Two-electron density-matrix bounds for 1,1-dicyanoethylene (C₄H₂N₂) with C–H at 1.3 Å, (8e, 8o)

The model geometry is planar C2v, with these bond lengths in Å: C1–C2 1.34; C2–C3, C2–C4 1.42; C3–N1, C4–N2 1.14; C1–H1, C1–H2 1.08. Angles: C2–C3–N1 180°, C2–C4–N2 180°, C3–C2–C1 123°, H1–C1–C2 121°. From there C1–H1 and C1–H2 are set to 1.3 Å, the pieces moving rigidly. H is the Coulomb Hamiltonian of 8 electrons in the 8 natural orbitals of a ¹A₁ CASSCF/6-31G solution, with 16 inner orbitals (8 a₁, 1 a₂, 1 b₁, 6 b₂) kept full. This finite model is defined by its integrals in double precision, and its lower bounds say nothing about the continuum.

Orbitals (C2v labels; main atomic weights):
1 (a₁): σ(C1–C2); C2 2p 38%, C1 2s 29%, C1 2p 18%
2 (a₁): σ(C–H); H 1s 40%, C1 2p 33%
3 (b₂): σ(C–H); C1 2p 53%, H 1s 46%
4 (b₁): π(C1–C2); C2 2p 50%, C1 2p 44%
5 (b₁): π*(C1–C2); C1 2p 56%, C2 2p 39%
6 (a₁): σ*(C–H); H 1s 57%, C1 2s 29%
7 (b₂): σ*(C–H); H 1s 53%, C1 2p 44%
8 (a₁): σ*(C1–C2); C1 2p 33%, C2 2s 25%, C2 2p 22%

The determinant Φ with occupations |22220000⟩ lies at −261.3145 hartree. E is H's lowest singlet eigenvalue, in millihartree (mEh) from there, and −E will be called the correlation energy. How closely does each positivity condition bound E, and what does it forbid?

Energy bounds are rounded outwards (lower ones down, upper ones up). The gaps and percentages that follow come from the printed numbers, and are rounded down where marked ≥.

⟨H⟩ is linear in the one- and two-electron density matrices (the moments), so its minimum under conditions that every state obeys is a lower bound, here certified in interval arithmetic. The minimizing moments are called the optimum. With annihilators a, occupations n = a†a and their total N, ⟨B†B⟩ ≥ 0 for any linear combination B of monomials aa (D), a†a† (Q) or a†a (G). For aaa (T1) or a†aa (T2), the three-electron terms cancel in ⟨B†B + BB†⟩ ≥ 0. The moments are spin-invariant, and obey the sum rules ⟨X(N − 8)⟩ = ⟨XS_z⟩ = 0 for X = 1 or a†a. So the 8 electrons form 10 singlet and 18 triplet pairs, as do the 8 holes. The 352 distinct moments fill blocks of these sizes.
operators | A₁ | A₂ | B₁ | B₂
D, Q, spin 0 | 16 | 4 | 8 | 8
D, Q, spin 1 | 8 | 4 | 8 | 8
G, spin 0 | 24 | 8 | 16 | 16
G, spin 1 | 24 | 8 | 16 | 16
T1, spin 1/2 | 52 | 32 | 42 | 42
T1, spin 3/2 | 12 | 16 | 14 | 14
T2, spin 1/2 | 160 | 96 | 128 | 128
T2, spin 3/2 | 64 | 48 | 56 | 56

H couples Φ by V = 141 mEh to a function with occupations |22202000⟩ that lies Δ = 661 above it, so those two alone reach about Δ/2 − √(V² + Δ²/4) = −29. Full CI (492 ¹A₁ functions) gives a state Ψ with the leading weights |22220000⟩ 0.915, |22202000⟩ 0.029, |21120110⟩ 0.013, |12211001⟩ 0.0071, |22020020⟩ 0.0069, |20220200⟩ 0.0060 and occupations 1.982, 1.963, 1.959, 1.922, 0.079, 0.042, 0.035, 0.019. Ψ proves E ≤ −117.753 and is numerically exact, so a lower bound's gap to that is its own slack. Among cheaper upper bounds, CISD (51 functions) gives −110.0, CISDT (159 functions) gives −110.8 and CISDTQ (333 functions) gives −117.50.

In the ladder, Pauli caps each spin orbital at one electron. An eigenvalue is the least value of a condition's mean square over B with coefficients of norm 1, and the last column has those below −10⁻⁵ of the next two conditions, at each optimum.
conditions | E ≥ | gap | gap over −E | seconds | eigenvalues
D | −3826 | 3708.247 | 3149% | 0.04 | Q −2.9, G −12
D+Pauli | −2469 | 2351.247 | 1997% | 0.04 | Q −1.0, G −5.0
DQ | −604 | 486.247 | 413% | 0.05 | G −1.6, T1 −0.28
DG | −142.8 | 25.047 | 21% | 0.07 | Q −0.039, T1 −0.038
DQG | −138.2 | 20.447 | 17% | 0.09 | T1 −0.012, T2 −0.017
DQG+T1 | −122.87 | 5.117 | 4.3% | 0.2 | T2 −0.0024
DQG+T2 | −118.306 | 0.553 | 0.47% | 1.2 | –
DQG+T1+T2 | −118.306 | 0.553 | 0.47% | 1.3 | –

D alone lets orbital 2 [σ(C–H)] hold 3.83 electrons, and Pauli closes 37% of the D gap.

The D+Pauli optimum violates Q, for example on orbital 1 [σ(C1–C2)]. For B = a†₁↑a†₁↓, B†B = (1−n₁↑)(1−n₁↓) = 1 − n₁↑ − n₁↓ + n₁↑n₁↓ has the mean 0.003 in Ψ, but −0.847 in that optimum. In all, Q closes 79% of the D+Pauli gap. Imposing this inequality alone gives E ≥ −2315, or 8.3% of the gain from Q.

The DQ optimum violates G, for example on orbitals 3 [σ(C–H)] and 7 [σ*(C–H)]. Take B₁ = a†₇↓a₃↓ and B₂ = a†₃↑a₇↑.
rounded mean of | Ψ | DQ
B₁†B₁ = n₃↓(1−n₇↓) = n₃↓ − n₃↓n₇↓ | 0.975 | 0.739
B₂†B₂ = (1−n₃↑)n₇↑ = n₇↑ − n₃↑n₇↑ | 0.013 | −0.017
B₁†B₂ = a†₃↓a₇↓a†₃↑a₇↑ = a†₃↑a†₃↓a₇↓a₇↑ | −0.085 | −0.395
The last column's −0.017 for B₂ is already impossible, and the cross term makes it worse. For B = B₁ + 2B₂, ⟨B†B⟩ = 0.739 − 4×0.017 − 4×0.395 = −0.909, against 0.687 in Ψ. In all, G closes 96% of the DQ gap. Imposing this 2×2 block alone gives E ≥ −601, or 0.6% of the gain from G. All of G on these 2 orbitals gives E ≥ −601, or 0.6% of that gain.

The DG optimum violates Q, for example on orbitals 3 [σ(C–H)], 4 [π(C1–C2)] and 5 [π*(C1–C2)]. Take B₁ = a†₅↑a†₅↓, B₂ = a†₄↑a†₄↓ and B₃ = a†₃↑a†₃↓.
rounded mean of | Ψ | DG
B₁†B₁ = (1−n₅↑)(1−n₅↓) = 1 − n₅↑ − n₅↓ + n₅↑n₅↓ | 0.952 | 0.950
B₂†B₂ = (1−n₄↑)(1−n₄↓) = 1 − n₄↑ − n₄↓ + n₄↑n₄↓ | 0.031 | 0.040
B₃†B₃ = (1−n₃↑)(1−n₃↓) = 1 − n₃↑ − n₃↓ + n₃↑n₃↓ | 0.012 | 0.014
B₁†B₂ = a₅↓a₅↑a†₄↑a†₄↓ = a†₄↑a†₄↓a₅↓a₅↑ | −0.171 | −0.182
B₁†B₃ = a₅↓a₅↑a†₃↑a†₃↓ = a†₃↑a†₃↓a₅↓a₅↑ | −0.004 | −0.023
B₂†B₃ = a₄↓a₄↑a†₃↑a†₃↓ = a†₃↑a†₃↓a₄↓a₄↑ | 0.001 | −0.018
For B = B₁ + 4B₂ + 3B₃, the last column gives ⟨B†B⟩ = 0.950 + 16×0.040 + 9×0.014 − 8×0.182 − 6×0.023 − 24×0.018 = −0.310, against 0.188 in Ψ. In all, Q closes 18% of the DG gap. Imposing this 3×3 block alone gains next to nothing. All of Q on these 3 orbitals gains next to nothing.

The DQG optimum violates T1, for example on orbitals 3 [σ(C–H)] and 6, 7 [σ*(C–H)]. For B = a₇↑a₆↑a₃↑ (braces are anticommutators), {B†, B} = n₃↑n₆↑n₇↑ + (1−n₃↑)(1−n₆↑)(1−n₇↑) = 1 − n₃↑ − n₆↑ − n₇↑ + n₃↑n₆↑ + n₃↑n₇↑ + n₆↑n₇↑ has the mean 0.001 in Ψ, but −0.003 in that optimum. In all, T1 closes 75% of the DQG gap. Imposing this inequality alone gives E ≥ −137.9, or 2.0% of the gain from T1. All of T1 on these 3 orbitals gives E ≥ −137.67, or 3.5% of that gain.

The DQG optimum violates T2, for example on orbitals 1 [σ(C1–C2)], 4 [π(C1–C2)], 5 [π*(C1–C2)], 7 [σ*(C–H)] and 8 [σ*(C1–C2)]. Take B₁ = a†₅↓a₈↓a₇↑ and B₂ = a†₄↓a₇↑a₁↓.
rounded mean of | Ψ | DQG
{B₁†, B₁} = (1−n₅↓)n₇↑n₈↓ + n₅↓(1−n₇↑)(1−n₈↓) = n₅↓ − n₅↓n₇↑ − n₅↓n₈↓ + n₇↑n₈↓ | 0.0372 | 0.0435
{B₂†, B₂} = n₁↓(1−n₄↓)n₇↑ + (1−n₁↓)n₄↓(1−n₇↑) | 0.0085 | 0.0022
{B₁†, B₂} = −[n₇↑ + (1−n₇↑)]a†₄↓a†₈↓a₅↓a₁↓ = −a†₄↓a†₈↓a₅↓a₁↓ | 0.0125 | 0.0148
In the last column the cross term's size exceeds the Cauchy–Schwarz limit √(0.0435×0.0022) = 0.0098. For B = B₁ − 3B₂, ⟨B†B + BB†⟩ = 0.0435 + 9×0.0022 − 6×0.0148 = −0.0255, against 0.0387 in Ψ. In all, T2 closes 97% of the DQG gap. Imposing this 2×2 block alone gains next to nothing. All of T2 on these 5 orbitals gives E ≥ −137.56, or 3.2% of the gain from T2.

The DQG+T1 optimum violates T2, for example on orbitals 1 [σ(C1–C2)], 5 [π*(C1–C2)], 6, 7 [σ*(C–H)] and 8 [σ*(C1–C2)]. Take B₁ = a†₆↓a₈↑a₆↑, B₂ = a†₇↓a₈↑a₇↑, B₃ = a†₅↓a₈↑a₅↑ and B₄ = a†₁↓a₈↑a₁↑.
rounded mean of | Ψ | DQG+T1
{B₁†, B₁} = n₆↑(1−n₆↓)n₈↑ + (1−n₆↑)n₆↓(1−n₈↑) = n₆↓ − n₆↑n₆↓ + n₆↑n₈↑ − n₆↓n₈↑ | 0.00954 | 0.00846
{B₂†, B₂} = n₇↑(1−n₇↓)n₈↑ + (1−n₇↑)n₇↓(1−n₈↑) | 0.00810 | 0.00816
{B₃†, B₃} = n₅↑(1−n₅↓)n₈↑ + (1−n₅↑)n₅↓(1−n₈↑) | 0.00557 | 0.00562
{B₄†, B₄} = n₁↑(1−n₁↓)n₈↑ + (1−n₁↑)n₁↓(1−n₈↑) | 0.00267 | 0.00274
{B₁†, B₂} = [n₈↑ + (1−n₈↑)]a†₆↑a†₇↓a₇↑a₆↓ = a†₆↑a†₇↓a₇↑a₆↓ | −0.00656 | −0.00652
{B₁†, B₃} = [n₈↑ + (1−n₈↑)]a†₅↓a†₆↑a₆↓a₅↑ = a†₅↓a†₆↑a₆↓a₅↑ | −0.00227 | −0.00288
{B₁†, B₄} = [n₈↑ + (1−n₈↑)]a†₁↓a†₆↑a₆↓a₁↑ = a†₁↓a†₆↑a₆↓a₁↑ | −0.00030 | 0.00015
{B₂†, B₃} = [n₈↑ + (1−n₈↑)]a†₅↓a†₇↑a₇↓a₅↑ = a†₅↓a†₇↑a₇↓a₅↑ | −0.00100 | −0.00145
{B₂†, B₄} = [n₈↑ + (1−n₈↑)]a†₁↓a†₇↑a₇↓a₁↑ = a†₁↓a†₇↑a₇↓a₁↑ | 0.00020 | 0.00023
{B₃†, B₄} = [n₈↑ + (1−n₈↑)]a†₁↓a†₅↑a₅↓a₁↑ = a†₁↓a†₅↑a₅↓a₁↑ | 0.00136 | 0.00178
For B = B₁ + B₂ + B₃ − B₄, the last column gives ⟨B†B + BB†⟩ = 0.00846 + 0.00816 + 0.00562 + 0.00274 − 2×0.00652 − 2×0.00288 − 2×0.00015 − 2×0.00145 − 2×0.00023 − 2×0.00178 = −0.00104, against 0.00370 in Ψ. In all, T2 closes 89% of the DQG+T1 gap. Imposing this 4×4 block alone gives E ≥ −122.84, or 0.7% of the gain from T2. All of T2 on these 5 orbitals gives E ≥ −122.78, or 2.0% of that gain.

The optima's moments, here and above, are uncertified. In this selection, n with no arrow counts both spins, and S is an orbital's spin.
rounded mean of | Ψ | DQG+T1+T2 | DQG+T1 | DQG | DQ
n₁ | 1.982 | 1.981 | 1.979 | 1.973 | 1.757
n₂ | 1.963 | 1.962 | 1.960 | 1.955 | 1.758
n₃ | 1.959 | 1.958 | 1.956 | 1.956 | 1.756
n₄ | 1.922 | 1.921 | 1.918 | 1.910 | 1.755
n₅ | 0.079 | 0.080 | 0.084 | 0.090 | 0.245
n₆ | 0.042 | 0.042 | 0.045 | 0.047 | 0.244
n₇ | 0.035 | 0.035 | 0.037 | 0.043 | 0.244
n₈ | 0.019 | 0.019 | 0.021 | 0.025 | 0.241
a†₅↑a†₅↓a₄↓a₄↑ | −0.171 | −0.171 | −0.173 | −0.176 | −0.397
a†₇↑a†₇↓a₃↓a₃↑ | −0.085 | −0.086 | −0.087 | −0.093 | −0.395
a†₆↑a†₆↓a₂↓a₂↑ | −0.079 | −0.080 | −0.085 | −0.084 | −0.159
S₆·S₇ | −0.010 | −0.010 | −0.010 | −0.010 | 0.026
S₂·S₃ | −0.010 | −0.010 | −0.009 | −0.010 | 0.008

So −118.306 ≤ E ≤ −117.753. CISD provably holds at least 110.0/138.2 ≥ 79.5% of the correlation energy by DQG, and 110.0/118.306 ≥ 92.9% by DQG+T1+T2.